A Coulomb centre in an anisotropic trap

(a) A particle in three dimensions has H = p₁² + p₂² + 4p₃² − 2/r + x² + 4z², with ħ = 1 and momenta p₁, p₂, p₃ along x, y, z. Enclose its lowest energy E₀.
(b) As in (a), with H = p₁² + p₂² + 4p₃² − 2/r + x² + 4y² + 4z².

Bounds are rounded outwards (lower ones down, upper ones up). Gaps and percentages come from the rounded numbers as printed.

(a) Split the coefficient of pᵢ² as sᵢ² + tᵢ². Expanding Σ‖(sᵢ∂ᵢ + κxᵢ/r)ψ‖² ≥ 0 gives Σsᵢ²pᵢ² ≥ (κ/r)Σsᵢ(1 − xᵢ²/r²) − κ², and the last sum is at least that of the two smallest sᵢ, so κ can be set to cancel the Coulomb term. The rest of each kinetic term goes to the trap, as t²p² + w²x² ≥ tw.

All of the kinetic energy: s = (1, 1, 2) needs κ = 2/(1 + 1) = 1, so E₀ ≥ −1.

One share for all axes: s = (4/5, 4/5, 8/5) leaves t = (3/5, 3/5, 6/5), and needs κ = 2/(4/5 + 4/5) = 5/4, so E₀ ≥ −25/16 + 3/5 + 12/5 = 23/16 > 1.43.

A share for each axis: s = (12/13, 1, 10/13) leaves t = (5/13, 0, 24/13), and needs κ = 2/(10/13 + 12/13) = 13/11, so E₀ ≥ −169/121 + 5/13 + 48/13 = 4216/1573 > 2.68.

A radial state sees the averages over the axes, 2(−∇² + V) with V = 5r²/6 − 1/r; call the bracket's lowest level ε. The state ψ = e^(−a²r²/2) has ⟨rⁿ⁺²⟩/⟨rⁿ⟩ = (n + 3)/(2a²) and ⟨r⟩ = 2/(√π·a), and kinetic energy 3a²/2. So ⟨−∇² + V⟩ = 3a²/2 + 5/(4a²) − 2a/√π, which has a minimum near a = 1.07, and a = 9/8 gives ε ≤ 243/128 + 80/81 − 9/(4√π) < 1.62. Hence, from the unrounded value, E₀ ≤ 2ε ≤ 29923/5184 − 9/(2√π) < 3.24.

So 2.68 ≤ E₀ ≤ 3.24, a gap of 16% of the kinetic energy (3.42). Numerically (uncertified) E₀ ≈ 3.063. On the same scale the lower bounds −1.00, 1.43 and 2.68 miss it by 119%, 48% and 11%, and the upper by 5.2%.

(b) All of the kinetic energy: s = (1, 1, 2) needs κ = 2/(1 + 1) = 1, so E₀ ≥ −1.

One share for all axes: s = (3/5, 3/5, 6/5) leaves t = (4/5, 4/5, 8/5), and needs κ = 2/(3/5 + 3/5) = 5/3, so E₀ ≥ −25/9 + 4/5 + 8/5 + 16/5 = 127/45 > 2.82.

A share for each axis: s = (4/5, 4/5, 10/13) leaves t = (3/5, 3/5, 24/13), and needs κ = 2/(10/13 + 4/5) = 65/51, so E₀ ≥ −4225/2601 + 3/5 + 6/5 + 48/13 > 3.86.

A radial state sees the averages over the axes, 2(−∇² + V) with V = 3r²/2 − 1/r; call the bracket's lowest level ε. The state ψ = e^(−a²r²/2) has ⟨rⁿ⁺²⟩/⟨rⁿ⟩ = (n + 3)/(2a²) and ⟨r⟩ = 2/(√π·a), and kinetic energy 3a²/2. So ⟨−∇² + V⟩ = 3a²/2 + 9/(4a²) − 2a/√π, which has a minimum near a = 1.21, and a = 5/4 gives ε ≤ 75/32 + 36/25 − 5/(2√π) < 2.38. Hence, from the unrounded value, E₀ ≤ 2ε ≤ 3027/400 − 5/√π < 4.75.

So 3.86 ≤ E₀ ≤ 4.75, a gap of 20% of the kinetic energy (4.38). Numerically (uncertified) E₀ ≈ 4.250. On the same scale the lower bounds −1.00, 2.82 and 3.86 miss it by 120%, 33% and 8.9%, and the upper by 11%.